Seven strictly correlated electrons in a dome-shaped dot with a power-law core

In the continuous plane, seven electrons have a density ρ that is the sum of a part ∝ (1 + r²/4)⁻⁴, holding 2, and a part ∝ (1 − r²/100)³ for r < 10, holding 5. Pairs at distance d repel with w = 1/d. V is the least mean repulsion of any plan, a joint distribution of the 7 positions with density ρ.

Bounds on V are rounded outwards (lower ones down, upper ones up), and percentages come from the printed numbers unless stated otherwise.

A first bound uses only ∫r²ρ = 2·2 + 5·20 = 104. As Σ_{i<j} d² = 7Σ|r_i|² − |Σr_i|², the mean d² of the 21 pairs is at most (1/3)·104 ≈ 34.7, and since w is falling and convex in d², V is at least 21 times w at that d²: V ≥ 3.56.

Upper bounds. The mean number N(r) within r is 1, 2, … at r = 0.894, 1.57, 2.48, 3.49, 4.53, 5.76. Cut ρ into 1400 thin annuli of equal weight, deal them into 200 equally likely configurations, optimize each one's angles and rotate it at random. Placing electrons at N(r) = t, 1 + t, 2 + t, … for 0 < t < 1 gives V ≤ 5.0036, the zigzag t, 2 − t, 2 + t, 4 − t, 4 + t, … gives 4.9443, and annealing the deal gives 4.9365 (4 s).

Lower bounds. Suppose w ≥ g = u(r) + u(r′) + Σ_{l≤L} K_l(r, r′) cos lθ at all radii and mutual angles θ, where each kernel K_l is positive semidefinite. Summed over all pairs and self-pairs, its term is a sum of squared multipole moments, which average at least those of ρ (zero for l > 0). So V ≥ 6∫ρu + ½∬ρρK₀ − ½Σ∫ρK_l(r, r). A semidefinite program finds g in 18 radial splines, and interval arithmetic checks it everywhere, lowering it slightly where needed. Gaps to the best plan are relative to its repulsion:
L | unknowns | V ≥ | gap | time | g at r = r′ = 3
0 | 171 | 4.0824 | 17% | 5 s | 0.167
1 | 342 | 4.8005 | 2.8% | 8 s | 0.230 + 0.078 cos θ
2 | 513 | 4.9167 | 0.40% | 7 s | 0.264 + 0.125 cos θ + 0.028 cos 2θ
3 | 684 | 4.9296 | 0.14% | 9 s | 0.275 + 0.142 cos θ + 0.040 cos 2θ + 0.007 cos 3θ
4 | 855 | 4.9297 | 0.14% | 11 s | 0.276 + 0.142 cos θ + 0.040 cos 2θ + 0.007 cos 3θ
Terms of g under 0.0005 in size are left out.

So 4.9297 ≤ V ≤ 4.9365. What follows is uncertified. In the best plan, multipole fluctuations account for 11% of the unrounded gap (l = 0), 16% (l = 1), 4% (l = 2) and 5% (l = 3). The rest is any other l, w − g on the plan's pairs, and discretization.

The bound's derivative approximates the Kantorovich potential v = δV/δρ; a trap −v would balance the repulsion. The last three columns are averages over the best plan, for an electron at r and for the count within r:
r | N(r) | ρ | v − v(7.4) | r² × outward force | distance to nearest neighbour | count's variance
0.35 | 0.20 | 0.49 | 1.79 | 0.03 | 1.8 | 0.16
0.65 | 0.60 | 0.38 | 1.70 | 0.16 | 1.8 | 0.24
1 | 1.17 | 0.26 | 1.55 | 0.44 | 1.7 | 0.14
1.5 | 1.91 | 0.14 | 1.32 | 1.00 | 1.9 | 0.27
2 | 2.50 | 0.086 | 1.11 | 1.57 | 2.2 | 0.27
2.7 | 3.22 | 0.058 | 0.862 | 2.33 | 2.5 | 0.17
3.3 | 3.81 | 0.048 | 0.683 | 3.02 | 3.2 | 0.42
4 | 4.49 | 0.038 | 0.509 | 3.63 | 3.3 | 0.25
4.7 | 5.15 | 0.030 | 0.366 | 4.13 | 3.8 | 0.15
5.4 | 5.74 | 0.023 | 0.247 | 4.57 | 4.4 | 0.29
6.4 | 6.39 | 0.013 | 0.109 | 5.02 | 4.9 | 0.35
7.4 | 6.79 | 0.0059 | 0 | 5.35 | 5.7 | 0.17

How closely the rounded series for g follow w at r = r′ = 3:
θ | w | L = 1 | L = 2 | L = 4
15° | 1.277 | 0.305 | 0.409 | 0.453
30° | 0.644 | 0.298 | 0.386 | 0.419
45° | 0.436 | 0.285 | 0.352 | 0.371
60° | 0.333 | 0.269 | 0.313 | 0.320
75° | 0.274 | 0.250 | 0.272 | 0.273
90° | 0.236 | 0.230 | 0.236 | 0.236
105° | 0.210 | 0.210 | 0.207 | 0.210
120° | 0.192 | 0.191 | 0.188 | 0.192
150° | 0.173 | 0.162 | 0.170 | 0.173
180° | 0.167 | 0.152 | 0.167 | 0.167

Each program's dual is a relaxed pair distribution. In any plan 7 + 2⟨Σ_{i<j} cos lθ⟩ is a mean square, but these distributions need to keep it nonnegative only for l ≤ L:
l | L = 1 | L = 2 | L = 4 | plan
1 | 0.4 | 0.1 | 0.1 | 0.1
2 | −28 | 1.9 | 1.4 | 1.0
3 | 20 | −13 | 4 | 4
4 | 32 | 24 | 10 | 18
5 | −9 | −2.8 | 16 | 7
6 | −4 | 13 | 2.3 | 4

Some of the plan's configurations, as radii and angles from the outermost, with their repulsion before rounding:
7.4 at 0°, 6.2 at 115°, 3.2 at 217°, 2.8 at 298°, 2.0 at 37°, 1.6 at 137°, 0.25 at 283°: repulsion 4.86
5.5 at 0°, 5.4 at 85°, 4.3 at 223°, 2.5 at 148°, 2.5 at 298°, 1.3 at 43°, 0.44 at 223°: repulsion 4.97
5.5 at 0°, 4.9 at 82°, 4.6 at 229°, 2.8 at 152°, 2.3 at 302°, 1.1 at 45°, 0.58 at 215°: repulsion 4.98
7.8 at 0°, 4.8 at 100°, 3.9 at 274°, 3.2 at 189°, 2.0 at 9°, 1.0 at 110°, 0.71 at 266°: repulsion 4.90
6.0 at 0°, 4.9 at 91°, 4.1 at 274°, 3.8 at 185°, 1.4 at 4°, 1.1 at 114°, 0.83 at 245°: repulsion 5.00